Is there a gap in a qutrit chain with the moves 01 ↔ 10, 02 ↔ 20 and 11 ↔ 12 ↔ 21?

Each site of an infinite chain has the states |0⟩, |1⟩, |2⟩, and H = Σhᵢ, where hᵢ acts on 2 consecutive sites as P₁ + P₂ + P₃ + (1/2)P₄, with orthogonal projectors on
P₁: 3|01⟩ + |10⟩
P₂: |02⟩ − 2|20⟩
P₃: 3|11⟩ − |12⟩ + 2|21⟩
P₄: |22⟩
Bound Δ, the infimum of the positive spectrum over all finite defects and domain walls between zero-energy states.

All bounds are rounded outwards (lower ones down, upper ones up). The percentage width comes from the printed bounds, as does the percentage after “at least”, which is rounded down.

The moves conserve the count N(1) + N(2). Up to period 3, the repeating pattern on which no term acts is 0.

Upper bounds. H maps a finite defect in such patterns only to other shapes and positions of it, and any positive level among these is at least Δ (z is the Bloch phase per step, tried at ±1). A search of hundreds of defects for low levels gave these examples:
- …000 1 000… only hops, in steps of 1. On it 10H = 10 + 3z + 3z⁻¹. At z = −1 this is 2/5.
- …000 2 000… only hops, in steps of 1. On it 5H = 5 − 2z − 2z⁻¹. At z = 1 this is 1/5.
- …000 11 000… reaches more than 1000 shapes. Keeping 3, 10, 40, 200, 1000 of them, always adding the narrowest neighbour (widths up to 2, 5, 15, 68, 335), and minimizing ⟨H²⟩/⟨H⟩, which ignores zero modes, gives Δ ≤ 0.529, 0.209, 0.1405, 0.1405, 0.1405, the last at z = −1.

On 3 sites, h₁+h₂ splits the strings on which it acts into connected classes:
001 010 100: [[9,3,0], [3,10,3], [0,3,1]]/10, eigenvalues 0, 7/10, 13/10
002 020 200: [[1,−2,0], [−2,5,−2], [0,−2,4]]/5, eigenvalues 0, 3/5, 7/5
the 9 strings connected to 011: eigenvalues 0, 0.0248, 0.224, 0.645, 0.978, …
022 202 220: [[7,−4,0], [−4,10,−4], [0,−4,13]]/10, characteristic polynomial (x − 1)(100x² − 200x + 59), eigenvalues (10 − √41)/10, 1, (10 + √41)/10
111 112 121 122 211 212 221: [[18,−3,3,0,6,0,0], [−3,10,−2,−3,0,6,0], [3,−2,5,0,−2,0,0], [0,−3,0,8,0,−2,0], [6,0,−2,0,13,−3,6], [0,6,0,−2,−3,5,−2], [0,0,0,0,6,−2,11]]/14, eigenvalues 0, 0.157, 0.421, 1/2, 1.05, …
222: 1

Lower bounds. Let εₘ be the least nonzero level of m consecutive terms with open ends. Terms more than 1 apart commute, so their products are ≥ 0, and ‖h‖ ≤ 1. Squaring the block and adding its translates, as Knabe did, then gives Δ ≥ (mεₘ − 1)/(m − 1), which no length below makes positive. More flexibly, a semidefinite program makes Σᵢⱼhᵢhⱼ/(m − |i − j|) − γΣhᵢ/m + Y⊗1 − 1⊗Y ≥ 0 on the block, where Y acts on the excited states of m − 1 terms, within each class of strings that they connect. Over all translates Y cancels and only distant products are missing, so H² ≥ γH and Δ ≥ γ.
m | largest matrix | εₘ ≥ | in the class of | unknowns in Y | γ | seconds
2 | 9 | 0.0248 | 011 | 4 | fails (≈ −0.60) | 0.03
3 | 28 | 0.0207 | 0111 | 70 | 0.0729 | 0.09
4 | 75 | 0.0243 | 00111 | 723 | 0.125 | 0.4
5 | 225 | 0.0251 | 000111 | 6412 | 0.1351 | 46

What mattered at m = 4. Each version of that inequality is limited by a worst block state (uncertified), whose products at distance 0, 1, … add up to about the best γ, in units of its energy. With Y = 0 it has 46, 51, 3, <1% of its energy on successive terms, whereas Y forces equal shares.
version | % of its energy in the leading parts of h | products by distance | γ
Y = 0 | P₁: 44, P₂: 34, P₃: 22 | 1.000, −1.318, 0.033, 0.001 | none
no products beyond distance 1 | P₁: 60, P₃: 36, P₂: 4 | 1.000, −1.023 | none
full | P₁: 51, P₃: 46, P₂: 3 | 1.000, −0.956, 0.080, 0.001 | 0.125

So 0.1351 ≤ Δ ≤ 0.1405, a width of 3.8% of the upper bound. The level ε₅ ≤ 0.0252, with 45, 51, 4, <1, ≈0% of its energy on successive terms, lies at least 81% below Δ: the ends put it inside the bulk gap.